How much charge puts PN²¹⁺'s 1sσ level at −200?

An electron in ℝ³ has H = −½Δ − λ(15/r_A + 7/r_B) in atomic units, with A and B fixed 0.1 apart. 1sσ is the lowest level with axial angular momentum 0. We enclose the coupling λ at which its energy is −200.

Bounds are rounded outwards (lower ones down, upper ones up), and the denominator ⟨P·WP⟩ is rounded down. Gaps come from the printed bounds.

Put ξ = (r_A+r_B)/0.1, η = (r_B−r_A)/0.1 and ψ = e^(−ξ)P(ξ,η). Times 2r_Ar_B, the equation becomes LP = λWP, with W = 2.2ξ + 0.8η ≥ 1.4 and
LP = −(ξ²−1)(P_ξξ − 2P_ξ) − 2ξ(P_ξ − P) − (1−η²)(P_ηη − P) + 2ηP_η.
L is symmetric for the weight e^(−2ξ), under which ξ and η are independent, with ⟨ξ⟩ = 3/2, ⟨ξ²⟩ = 5/2, ⟨ξ³⟩ = 19/4, ⟨ξ⁴⟩ = 21/2, ⟨η²⟩ = 1/3, ⟨η⁴⟩ = 1/5, ⟨η⁶⟩ = 1/7 and ⟨η⁸⟩ = 1/9.

λ is the lowest eigenvalue of this problem, and Temple's bound needs a floor ρ under the second. The values of 1/λ are the eigenvalues of the attraction relative to −½Δ + 200. For one charge Z they are (1/20)Z times 1 (once), 1/2, 1/3, …, from hydrogen's levels at m = 0. By Weyl's inequality, the sum's second is at most A's second plus B's first. So 1/λ₂ ≤ (3/4)(1/2) + (7/20)(1), and ρ = 40/29 will do. Adding the two top ones already gives λ ≥ 10/11.

L acts as
L(1) = 1 + 2ξ − η²,
L(η) = 3η + 2ξη − η³,
L(η²) = −2 + 7η² + 2ξη² − η⁴,
L(ξ) = −2 − ξ + 4ξ² − ξη²,
so P = 12 + ξ + 6η + 3η² has LP = 4 + 23ξ + 18η + 4ξ² + 12ξη + 9η² + 5ξη² − 6η³ − 3η⁴ and WP = 26.4ξ + 9.6η + 2.2ξ² + 14ξη + 4.8η² + 6.6ξη² + 2.4η³.
Then ⟨P·LP⟩/⟨P·WP⟩ ≈ 852.981/802.350, the mean, is between 1.0631 and 1.0632, so λ ≤ 1.0632. The residual f = LP − 1.06WP is
4 − 4.984ξ + 7.824η + 1.668ξ² − 2.84ξη + 3.912η² − 1.996ξη² − 8.544η³ − 3η⁴.
Averaged over η, f² is about 26.434 − 58.732ξ + 50.650ξ² − 18.846ξ³ + 2.7822ξ⁴, and its exact coefficients give ⟨f²⟩ ≤ 4.66. The variance is at most ⟨f²/W⟩/⟨P·WP⟩, and W ≥ 1.4 puts that under 4.66/(1.4×802.350) ≤ 0.00415. Temple's bound, mean − variance/(ρ − mean), is λ ≥ 1.0631 − 0.00415/(40/29 − 1.0632) ≥ 1.049.

Goerisch's device recovers what W ≥ 1.4 wastes: for any polynomial w, ⟨f²/W⟩ ≤ 2⟨fw⟩ − ⟨Ww²⟩ + ⟨(f−Ww)²⟩/1.4. From 3.33 at w = 0, the best w of degrees (0,1) in ξ and η gives 2.40 (λ ≥ 1.0536), (1,2) gives 1.85 (λ ≥ 1.0558), (1,4) gives 1.28 (λ ≥ 1.0580), (2,6) gives 1.12 (λ ≥ 1.0586) and (4,8) gives 1.08 (λ ≥ 1.0588).

At w = 0, dropping any term but the 12 from 12 + ξ + 6η + 3η² leaves [0.87, 1.11] without 6η, [0.95, 1.07] without 3η² and [1.039, 1.064] without ξ.

Lehmann's method maximizes Temple's bound over all P of given degrees in ξ and η, still with ρ = 40/29. The small w has the same degrees as P, and the large w, which the gap refers to, one more in ξ and two more in η. Each row raises whichever degree turns out to help more.
degrees | λ ≥ (small w) | λ ≥ (large w) | λ ≤ | gap/λ | time
(0,0) | 0.811 | 0.966 | 1.112 | 14% | 1 ms
(0,1) | 0.959 | 1.016 | 1.072 | 5.3% | 2 ms
(0,2) | 1.042 | 1.053 | 1.064 | 1.0% | 3 ms
(1,2) | 1.0561 | 1.0591 | 1.0623 | 0.30% | 7 ms
(1,3) | 1.06063 | 1.06134 | 1.06200 | 0.062% | 10 ms
(2,3) | 1.06155 | 1.06175 | 1.06195 | 0.019% | 20 ms
(2,4) | 1.061796 | 1.061871 | 1.061943 | 0.0068% | 30 ms
(3,4) | 1.061911 | 1.061925 | 1.061939 | 0.0013% | 60 ms
(4,4) | 1.0619301 | 1.0619342 | 1.0619385 | 0.00040% | 0.1 s

By scaling, charges 15 and 7 at the distance 0.1λ have the energy (−200)/λ². By the virial theorem, distance times energy falls as they part, so PN²¹⁺ at 0.1 has 1sσ above (−200)/1.061934 ≥ −188.4.